Thermal correlation of the spin-½ XY antiferromagnet on the alternating chain at T = 2

The infinite alternating chain has sites A and B in each cell (x). With a bare letter meaning cell 0, the bonds of type 1 are the translates of A–B; those of type 2 are the translates of A–B(−1). Each site has Pauli matrices X, Y, Z, and H is the sum of XᵢXⱼ + YᵢYⱼ over bonds of type 1 and (1/2) XᵢXⱼ + (1/2) YᵢYⱼ over bonds of type 2. Bound ⟨X₁X₂⟩, where spin 1 is on A and spin 2 is on B, in any equilibrium state at temperature T = 2 that has all of H's symmetries.

Bounds are rounded outwards (lower ones down, upper ones up), unless marked "about". Gaps come from the printed numbers.

In equilibrium no local operator a can lower the free energy, which gives the energy–entropy balance ⟨a†[H,a]⟩/T ≥ ⟨a†a⟩ ln(⟨a†a⟩/⟨aa†⟩). The right side is convex, and so at least its tangent (1 + t)⟨a†a⟩ − c⟨aa†⟩ whenever c ≥ eᵗ.

Number the nearby sites 3 = B(−1), 4 = A(1). Then [H, X₁] = −2iZ₁Y₂ − iZ₁Y₃ and [H, Z₁] = −2iY₁X₂ + 2iX₁Y₂ − iY₁X₃ + iX₁Y₃, and so on. Symmetry, with complex conjugation, reduces the averages needed below to m₁ = ⟨X₁X₂⟩, m₂ = ⟨Z₁Z₂⟩, m₃ = ⟨X₁X₃⟩, m₄ = ⟨X₂X₃⟩, m₅ = ⟨Z₁Z₃⟩ and m₆ = ⟨Z₂Z₃⟩. Each inequality is scaled to whole numbers.

For a lower bound:
a = X₂ − X₁ − iY₁Z₂ + iZ₁Y₂ has ⟨a†a⟩ = 4 − 8m₁ − 4m₂, ⟨aa†⟩ = 4 + 4m₂ and ⟨a†[H,a]⟩ = 8 − 16m₁ − 8m₂ − 8m₃ + 8m₄, and with t = 3/2, c = 9/2 gives 3 + 3m₁ + 6m₂ − m₃ + m₄ ≥ 0.
a = Z₂ − iX₁Y₂ + iY₁X₂ − Z₁ has ⟨a†a⟩ = 4 − 8m₁ − 4m₂, ⟨aa†⟩ = 4 + 8m₁ − 4m₂ and ⟨a†[H,a]⟩ = 16 − 32m₁ − 16m₂ − 8m₃ + 8m₄, and with t = 2, c = 15/2 gives 13 + 34m₁ − 13m₂ − 2m₃ + 2m₄ ≥ 0.
The positive operator (1 + Z₂Z₃)(1 + Z₁Z₃) gives 1 + m₂ + m₅ + m₆ ≥ 0.
The positive operator (1 − X₂X₃)(1 − Y₂Y₃) gives 1 − 2m₄ − m₆ ≥ 0.
The positive operator (1 + X₁X₃)(1 + Y₁Y₃) gives 1 + 2m₃ − m₅ ≥ 0.
Added with weights 9, 5, 9, 9, 9, these make 119 + 197m₁ − 2m₂ − m₃ + m₄ ≥ 0. As no m exceeds 1 in size, m₁ ≥ −123/197, about −0.624.

For an upper bound:
a = X₂ − X₁ + iY₁Z₂ − iZ₁Y₂ has ⟨a†a⟩ = 4 + 4m₂, ⟨aa†⟩ = 4 − 8m₁ − 4m₂ and ⟨a†[H,a]⟩ = −8 − 8m₂ − 8m₃, and with t = 0, c = 1 gives −1 − 2m₁ − 3m₂ − m₃ ≥ 0.
a = Z₂ + iX₁Y₂ − iY₁X₂ − Z₁ has ⟨a†a⟩ = 4 + 8m₁ − 4m₂, ⟨aa†⟩ = 4 − 8m₁ − 4m₂ and ⟨a†[H,a]⟩ = −16 − 32m₁ + 16m₂ − 8m₃ − 8m₄, and with t = −1/2, c = 5/8 gives −15 − 50m₁ + 15m₂ − 8m₃ − 8m₄ ≥ 0.
The positive operator (1 + X₂X₃)(1 + X₁X₃) gives 1 + m₁ + m₃ + m₄ ≥ 0.
Added with weights 5, 1, 8, these make −12 − 52m₁ − 5m₃ ≥ 0. As no m exceeds 1 in size, m₁ ≤ −7/52, about −0.135.

Imposing this for every a on k connected sites, at 12 equally spaced t up to ±1.375, with stationarity and positive density matrices on k + 1 sites, is a semidefinite program. Gaps are relative to the size of a 14-site cluster's uncertified −0.45.
k | shapes of k sites | unknown averages | m₁ ≥ | m₁ ≤ | gap | time
1 | 1 | 4 | −1.000 | 0.504 | 334% | 0.3 s
2 | 2 | 6 | −0.639 | −0.286 | 78% | 0.2 s
3 | 1 | 28 | −0.523 | −0.343 | 40% | 0.4 s
4 | 2 | 63 | −0.491 | −0.394 | 22% | 19 s
The short lower bound above beats the row k = 2, whose grid lacks its t = 3/2 and 2.

At k = 4, the range is [−0.964, 0.964] without the balance inequalities, [−0.924, −0.394] with only the negative t, [−0.491, −0.289] with only the positive t, and [−0.496, −0.388] with four t up to ±1.125. Leaving out stationarity gives [−0.496, −0.386]. At other temperatures, with the t spaced to suit, it is [−0.127, −0.121] at T = 8, [−0.257, −0.227] at T = 4, [−0.769, −0.568] at T = 1 and [−0.934, −0.682] at T = 1/2.